20 free fermions in an undecomino

· · · A ·
B C D E F
G H I J ·
K · · · ·

A to K are unit squares. Spinless fermions fill the lowest 20 levels λₙ of the continuum −∇² in their union, which has hard walls. Bound each level and the total energy. Which level is sin πx sin πy?

Bounds are rounded outwards (lower ones down, upper ones up). Gaps and percentages come from the printed bounds.

With area 11, the Li–Yau bound on the sum is 2π×20²/11 ≥ 228.4. Cutting the region into rectangles, and freeing each side that isn't entirely wall, lowers every level. A rectangle's levels are π² times the sum of (half-waves/length)² along x and y:

piece | size | hard on | levels/π²
A | 1×1 | left, right, top | 1 + (1/2)² = 5/4; too high: 1 + (3/2)² = 13/4
BGK | 1×3 | left, bottom, top | (1/2)² + (1/3)² = 13/36; (1/2)² + (2/3)² = 25/36; (1/2)² + 1 = 5/4; (1/2)² + (4/3)² = 73/36; (3/2)² + (1/3)² = 85/36; too high: (3/2)² + (2/3)² = 97/36
CDHI | 2×2 | bottom, top | 0 + (1/2)² = 1/4; (1/2)² + (1/2)² = 1/2; 0 + 1 = 1; (1/2)² + 1 = 5/4; 1 + (1/2)² = 5/4; 1 + 1 = 2; 0 + (3/2)² = 9/4; (1/2)² + (3/2)² = 5/2; (3/2)² + (1/2)² = 5/2; too high: 1 + (3/2)² = 13/4
EJ | 1×2 | bottom | 0 + (1/4)² = 1/16; 0 + (3/4)² = 9/16; 1 + (1/4)² = 17/16; 0 + (5/4)² = 25/16; 1 + (3/4)² = 25/16; too high: 1 + (5/4)² = 41/16
F | 1×1 | right, bottom, top | (1/2)² + 1 = 5/4; too high: (3/2)² + 1 = 13/4

Hard partitions raise every level:

piece | size | levels/π²
A, F, K | 1×1 | 1 + 1 = 2; too high: 1 + 2² = 5
BCDEGHIJ | 4×2 | (1/4)² + (1/2)² = 5/16; (1/2)² + (1/2)² = 1/2; (3/4)² + (1/2)² = 13/16; (1/4)² + 1 = 17/16; (1/2)² + 1 = 5/4; 1 + (1/2)² = 5/4; (3/4)² + 1 = 25/16; (5/4)² + (1/2)² = 29/16; 1 + 1 = 2; (1/4)² + (3/2)² = 37/16; (1/2)² + (3/2)² = 5/2; (3/2)² + (1/2)² = 5/2; (5/4)² + 1 = 41/16; (3/4)² + (3/2)² = 45/16; 1 + (3/2)² = 13/4; (3/2)² + 1 = 13/4; (7/4)² + (1/2)² = 53/16; too high: (5/4)² + (3/2)² = 61/16

Crouzeix–Raviart levels μₙ on triangles of diameter at most h give 1/λₙ ≤ 1/μₙ + (0.1893h)² (Liu). This proves λ₂₄ ≥ 36.8, which lets the Lehmann–Goerisch method turn 23 piecewise polynomial Ritz functions into lower bounds. Level by level, there are four lower bounds and two upper ones:

n | ≥ cut | ≥ enclosing 5×4 box | ≥ Liu | ≥ Lehmann | ≤ Ritz | ≤ partitioned
1 | 0.61 | 1.01 | 2.95 | 2.96633 | 2.96635 | 3.09
2 | 2.46 | 2.19 | 4.48 | 4.50454 | 4.50456 | 4.94
3 | 3.56 | 2.86 | 6.96 | 7.01258 | 7.01261 | 8.02
4 | 4.93 | 4.04 | 9.22 | 9.29611 | 9.29613 | 10.49
5 | 5.55 | 4.16 | 10.40 | 10.47906 | 10.47909 | 12.34
6 | 6.85 | 5.94 | 11.13 | 11.20637 | 11.20640 | 12.34
7 | 9.86 | 6.02 | 13.12 | 13.20958 | 13.20961 | 15.43
8 | 10.48 | 6.93 | 14.01 | 14.11416 | 14.11419 | 17.89
9 | 12.33 | 7.13 | 14.84 | 14.95520 | 14.95523 | 19.74
10 | 12.33 | 8.78 | 16.67 | 16.77693 | 16.77695 | 19.74
11 | 12.33 | 9.10 | 17.93 | 18.07280 | 18.07282 | 19.74
12 | 12.33 | 10.26 | 19.60 | 19.73920 | 19.73921 | 19.74
13 | 12.33 | 10.48 | 22.12 | 22.37687 | 22.37693 | 22.83
14 | 15.42 | 11.44 | 22.69 | 22.90982 | 22.90990 | 24.68
15 | 15.42 | 11.86 | 23.20 | 23.50279 | 23.50293 | 24.68
16 | 19.73 | 12.33 | 24.63 | 24.89281 | 24.89299 | 25.30
17 | 20.01 | 13.42 | 25.23 | 25.50550 | 25.50570 | 27.76
18 | 22.20 | 14.82 | 28.09 | 28.46618 | 28.46654 | 32.08
19 | 23.30 | 15.42 | 28.70 | 29.05348 | 29.05412 | 32.08
20 | 24.67 | 15.81 | 31.32 | 31.74944 | 31.75068 | 32.70

Below, bracketing sums the cut and partitioned columns, and the finer Liu row and the last row sum theirs. The other rows are separate runs. Rows with a polynomial degree use Lehmann–Goerisch and Ritz, on meshes that are plain or graded towards the re-entrant corners. Liu's totals are compared with the last upper bound.

method | size | total ≥ | total ≤ | gap/upper | time
bracketing | 5 and 4 pieces | 246 | 386 | 36% | –
Liu, h = 0.35 | 492 edges | 306.3 | – | 13% | 70 ms
Liu, h = 0.088 | 8304 edges | 347.2 | – | 1.0% | 1.2 s
degree 2 | 141 functions | no bound, as Ritz value 23 is 38.71 | 367.9 | – | 10 ms
degree 3 | 343 functions | 344.9 | 352.0 | 2.0% | 50 ms
degree 3, graded | 751 functions | 348.2 | 351.4 | 0.91% | 90 ms
degree 5, graded | 3331 functions | 350.7897 | 350.7930 | 0.00094% | 0.4 s

The function sin πx sin πy vanishes on every grid line, so 2π² = 19.739… is an exact level. Only the enclosure of λ₁₂ contains it, so it is that level, and simple. It has 11 nodal domains, where Courant's theorem allows 12.